Shooting with a truncated series for a linear-plus-quadratic potential on the line

(a) A particle on the line has H = −d²/dx² + V with V = x²/2 + 4|x| (ħ²/2m = 1). E₀ is its lowest energy among odd states. Enclose E₀ with a few terms of a Taylor series.
(b) As in (a), with V = 2x² + 4|x|.

(a) Writing ψ = xf(|x|) makes f a radial function in 3 dimensions, with ∇²f = f″ + 2f′/x and weight x². Below, x stands for |x|.

Solve (H − E)Pφ = 0 by a series P = Σcₙxⁿ with c₀ = 1, and cut it off, leaving (H − E)Pφ = Rφ. If P > 0 and R ≥ 0, Barta's inequality gives E₀ ≥ E. If R ≤ 0 up to a first zero of P, then Pφ cut off there is a trial state, and E₀ ≤ E.

With E = 11/2 and φ = e^(−x), n(n + 1)cₙ = 2ncₙ₋₁ − (13/2)cₙ₋₂ + 4cₙ₋₃ + (1/2)cₙ₋₄. So c₁ = 2/2 = 1, c₂ = (4 − 13/2)/6 = −5/12, c₃ = (−5/2 − 13/2 + 4)/12 = −5/12 and c₄ = (−10/3 + 65/24 + 4 + 1/2)/20 = 31/160. Stopping there,
  P = 31x⁴/160 − 5x³/12 − 5x²/12 + x + 1 = (x − 2)²(31x²/160 + 43x/120 + 29/120) + 8x/15 + 1/30 > 0
  R = 31x⁶/320 + 17x⁵/30 − 1003x⁴/320 + 167x³/48 = x³(x − 2)²(31x/320 + 199/240) + (1/8)x³(x − 1)² + 43x⁴/960 + 3x³/80 ≥ 0
so E₀ ≥ 11/2 = 5.5.

With E = 8 and φ = e^(−2x), n(n + 1)cₙ = 4ncₙ₋₁ − 12cₙ₋₂ + 4cₙ₋₃ + (1/2)cₙ₋₄. So c₁ = 4/2 = 2, c₂ = (16 − 12)/6 = 2/3 and c₃ = (8 − 24 + 4)/12 = −1. Stopping there,
  P(3) = 1 + 6 + 6 − 27 < 0
  −R = x⁵/2 + 11x⁴/3 − 47x³/3 + 31x²/2 = x²(x − 3/2)²(x/2 + 31/6) + (31/24)x²(3 − x) ≥ 0 up to x = 3
so E₀ ≤ 8.

So 5.50 ≤ E₀ ≤ 8.00, a gap of 39% of the height above the bottom of the well. Numerically (uncertified) E₀ ≈ 6.422. On the same scale the lower bound misses it by 14%, and the upper by 25%.

(b) With E = 6 and φ = e^(−x), n(n + 1)cₙ = 2ncₙ₋₁ − 7cₙ₋₂ + 4cₙ₋₃ + 2cₙ₋₄. So c₁ = 2/2 = 1, c₂ = (4 − 7)/6 = −1/2, c₃ = (−3 − 7 + 4)/12 = −1/2 and c₄ = (−4 + 7/2 + 4 + 2)/20 = 11/40. Stopping there,
  P = 11x⁴/40 − x³/2 − x²/2 + x + 1 = (x − 2)²(11x²/40 + x/2 + 1/4) + x³/10 + 3x²/20 > 0
  R = 11x⁶/20 + x⁵/10 − 197x⁴/40 + 25x³/4 = x³(x − 2)²(11x/20 + 13/10) + x³(x − 77/80)² + 791x³/6400 ≥ 0
so E₀ ≥ 6.

With E = 9 and φ = e^(−2x), n(n + 1)cₙ = 4ncₙ₋₁ − 13cₙ₋₂ + 4cₙ₋₃ + 2cₙ₋₄. So c₁ = 4/2 = 2, c₂ = (16 − 13)/6 = 1/2 and c₃ = (6 − 26 + 4)/12 = −4/3. Stopping there,
  P(2) = 1 + 4 + 2 − 32/3 < 0
  −R = 8x⁵/3 + 13x⁴/3 − 70x³/3 + 107x²/6 = x²(x − 1)²(8x/3 + 5/3) + 8x²(x − 17/12)² + x²/9 ≥ 0 up to x = 2
so E₀ ≤ 9.

So 6.00 ≤ E₀ ≤ 9.00, a gap of 39% of the height above the bottom of the well. Numerically (uncertified) E₀ ≈ 7.684. On the same scale the lower bound misses it by 22%, and the upper by 17%.